Rydberg blockade on a 26-site patch of the triangular lattice, at detuning Δ = 0

26 atoms sit on a triangular grid of spacing 1 (dots are empty):
   .   1   .   .   .
 2   3   4   5   .   .
   6   7   8   9   .
 .  10  11  12  13   .
  14  15  16  17  18
 .  19  20  21  22  23
   .   .  24  25  26
A radius of 1.9 blockades 103 pairs. No such pair may be doubly excited. In units of half the Rabi frequency, H = −Σ σˣᵢ − Δk on the allowed configurations, where k counts excited atoms and Δ = 0. Bound the lowest energy E₀.

Bounds, including those on Hψ/ψ, ⟨k⟩ and the cliques' levels, are rounded outwards (lower ones down, upper ones up). Widths come from the printed bounds.

Keeping the blockade only inside the cliques {1,2,3,7}, {4,5,8,9}, {6,10,11,14}, {12,13,17,18}, {15,21}, {16,19,20,24}, {22,23,25,26} enlarges the space, which can only lower the energy. Each clique is then a superatom whose drive grows as √size, with lowest level −√4 = −2 and −√2 > −1.415, so E₀ ≥ −6×2 − 1.415 = −13.415.

Off-diagonal elements are ≤ 0, so E₀ ≥ min Hψ/ψ for any ψ > 0 (Barta). The N(k) configurations with k excitations leave at most F(k) atoms free to be excited. Take ψ = 0.52ᵏ. Then Hψ/ψ (last column) is lowest for an excited set that leaves the most free:
k | N | such a set | its free atoms | F | −k/0.52 − 0.52F ≥
0 | 1 | {} | {1…26} | 26 | −13.52
1 | 26 | {2} | {4,5,8…26} | 21 | −12.85
2 | 222 | {1,6} | {8,9,12,13,15…26} | 16 | −12.17
3 | 768 | {1,6,8} | {15,17…26} | 11 | −11.49
4 | 1095 | {2,5,13,23} | {10,11,14,15,19,20,21,24} | 8 | −11.86
5 | 586 | {1,6,8,15,24} | {17,18,23,26} | 4 | −11.7
6 | 102 | {5,11,13,19,21,23} | {2,3} | 2 | −12.58
7 | 3 | {1,6,8,15,17,24,26} | {} | 0 | −13.47
So this ψ gives E₀ ≥ −13.52. From above, ψ = 0.4ᵏ weights the rows by N×0.16ᵏ, mostly k = 0 (6.8%), k = 1 (28.2%), k = 2 (38.5%), k = 3 (21.3%) and k = 4 (4.9%). The unrounded weights give ⟨k⟩ ≥ 1.906, so E₀ ≤ −(2/0.4)⟨k⟩ ≤ −9.53.

Now let ψ be any function of k. Barta gives E₀ ≥ −11.94 if every ratio r(k) = ψ(k+1)/ψ(k) has F(k)r(k) ≤ 11.94 − k/r(k−1). Rounding each down:
  r(0) = 11.94/26 → 0.4592
  r(1) = (11.94 − 1/0.4592)/21 → 0.4648
  r(2) = (11.94 − 2/0.4648)/16 → 0.4773
  r(3) = (11.94 − 3/0.4773)/11 → 0.514
  r(4) = (11.94 − 4/0.514)/8 → 0.5197
  r(5) = (11.94 − 5/0.5197)/4 → 0.5797
  r(6) = (11.94 − 6/0.5797)/2 → 0.7949
and finally 11.94 − 7/0.7949 ≈ 3.1 ≥ 0. This is a tridiagonal eigenproblem with squared off-diagonals (k+1)F(k) = 26, 42, 48, 44, 40, 24, 14. Rayleigh's upper bound replaces F(k) by its mean (k+1)N(k+1)/N(k), giving 26, 2²×222/26 ≈ 34.2, 3²×768/222 ≈ 31.1, 4²×1095/768 ≈ 22.8, 5²×586/1095 ≈ 13.4, 6²×102/586 ≈ 6.27, 7²×3/102 ≈ 1.44.

Barta's and Rayleigh's bounds, each optimized separately, with parameters counted after symmetry and widths relative to the 9.8197 that driving provably gains:
  ψ(k), from the two tridiagonal eigenvalues (7 parameters): [−11.9312, −9.5808], 24%
  a factor per excited atom (26 parameters, 0.1 s): [−13.0419, −9.7461], 34%
  × a function of k (32 parameters, 0.2 s): [−11.5039, −9.7652], 18%
  × a factor per free atom (58 parameters, 0.8 s): [−10.1588, −9.8146], 3.5%
  eigenvector (all 2803 configurations): [−9.8198, −9.8197]

Eigenvectors also give E₀ ≥ −9.285 at Δ = −0.25 and −10.4055 at 0.25. By concavity in Δ, the ground state's ⟨k⟩ lies between 4(9.8197 − 9.285) = 2.1388 and 4(10.4055 − 9.8197) = 2.3432.